Gap of a frustration-free condensate with 3 modes

N bosons with annihilators a, b, c have the Hamiltonian H/N, where H = B₁†B₁ + 3B₂†B₂ + 3B₃†B₃ + 2B₄†B₄ and
B₁ = a² − ab
B₂ = a² − ac
B₃ = ab − bc
B₄ = ac − c²
Bound the least nonzero level Δ as N → ∞.

All bounds are rounded outwards (lower ones down, upper ones up). The percentage width comes from the printed bounds.

H is a sum of positive terms hᵢⱼ, one for each pair of particles. On monomials in the creation operators it acts by differentiation, and is an integer matrix. Two particles: H = [[8,−1,−3,0,0], [−2,4,0,−3,0], [−6,0,5,0,−4], [0,−3,0,3,0], [0,0,−2,0,4]] on a²,ab,ac,bc,c²; and H = 0 on any other pair. So a pair term has norm at most 11.571.

Upper bounds. A condensate φ on which every B vanishes has zero energy. Move one boson to an eigenvector of the weighted sum of ∇B∇Bᵀ/|φ|². That state is an eigenstate of H/N up to an error of order 1/√N, so each nonzero eigenvalue x is at least Δ. For example, by amplitudes a:b:c,
0:1:0 has [[4,0,−3], [0,0,0], [−3,0,3]], x(x² − 7x + 3) = 0, so Δ ≤ (7 − √37)/2 ≤ 0.4587.
1:1:1 has [[9,−1,−8], [−1,1,0], [−8,0,8]]/3, x(3x² − 18x + 8) = 0, so Δ ≤ (9 − √57)/3 ≤ 0.4834.

Lower bounds. H² sums products of pair terms that coincide (≥ 0), share one particle (T) or are disjoint (R ≥ 0). If T + tR ≥ κH for n particles and some fixed t, averaging over the n-subsets of N particles gives T + tR(n − 3)/(N − 3) ≥ κH(N − 2)/(n − 2). For large N the left side is at most H², so Δ ≥ κ/(n − 2). For n = 3, κ is the least generalized eigenvalue away from the zero mode. On the class of connected states on which H acts:
a³,a²b,a²c,ab²,abc,ac²,b²c,bc²,c³: H = [[24,−2,−6,0,0,0,0,0,0], [−6,16,0,−2,−6,0,0,0,0], [−18,0,18,0,−1,−10,0,0,0], [0,−2,0,8,0,0,−6,0,0], [0,−12,−2,0,12,0,0,−10,0], [0,0,−10,0,0,14,0,0,−12], [0,0,0,−6,0,0,6,0,0], [0,0,0,0,−5,0,0,10,0], [0,0,0,0,0,−4,0,0,12]], T = [[444,−56,−174,4,15,48,0,0,0], [−168,206,36,−24,−108,0,6,48,0], [−522,36,348,0,−18,−206,0,4,84], [12,−24,0,50,6,0,−42,0,0], [90,−216,−36,12,172,8,0,−142,0], [144,0,−206,0,4,218,0,0,−204], [0,6,0,−42,0,0,36,0,0], [0,48,4,0,−71,0,0,90,0], [0,0,28,0,0,−68,0,0,120]], κ = −0.6974
That proves nothing.

Lower bounds on Δ as n grows. Knabe's version uses only the n-particle gap ε and the pair term's norm, and the other columns are κ/(n − 2):
n | largest matrix | gap ε of H ≥ | Knabe (ε − 11.571)/(n − 2) | t = 0 | t = 1 | t = 100 | seconds
3 | 9 | 0.9723 | none | fails (≈ −0.70) | fails (≈ −0.70) | fails (≈ −0.70) | 0.01
4 | 14 | 1.188 | none | fails (≈ −0.46) | fails (≈ −0.42) | fails (≈ −0.19) | 0.02
5 | 20 | 1.436 | none | fails (≈ −0.34) | fails (≈ −0.27) | 0.0574 | 0.02
7 | 35 | 2.057 | none | fails (≈ −0.20) | fails (≈ −0.076) | 0.310 | 0.02
10 | 65 | 3.289 | none | fails (≈ −0.10) | 0.0922 | 0.427 | 0.03
15 | 135 | 5.798 | none | fails (≈ −0.026) | 0.251 | 0.4508 | 0.1
25 | 350 | 10.54 | none | 0.0365 | 0.357 | 0.4544 | 1

So 0.4544 ≤ Δ ≤ 0.4587, a width of 0.94% of the upper bound. A worst state (uncertified) at n = 25, t = 100 has mean composition 2:96:2%, against 0:100:0% for the best condensate above.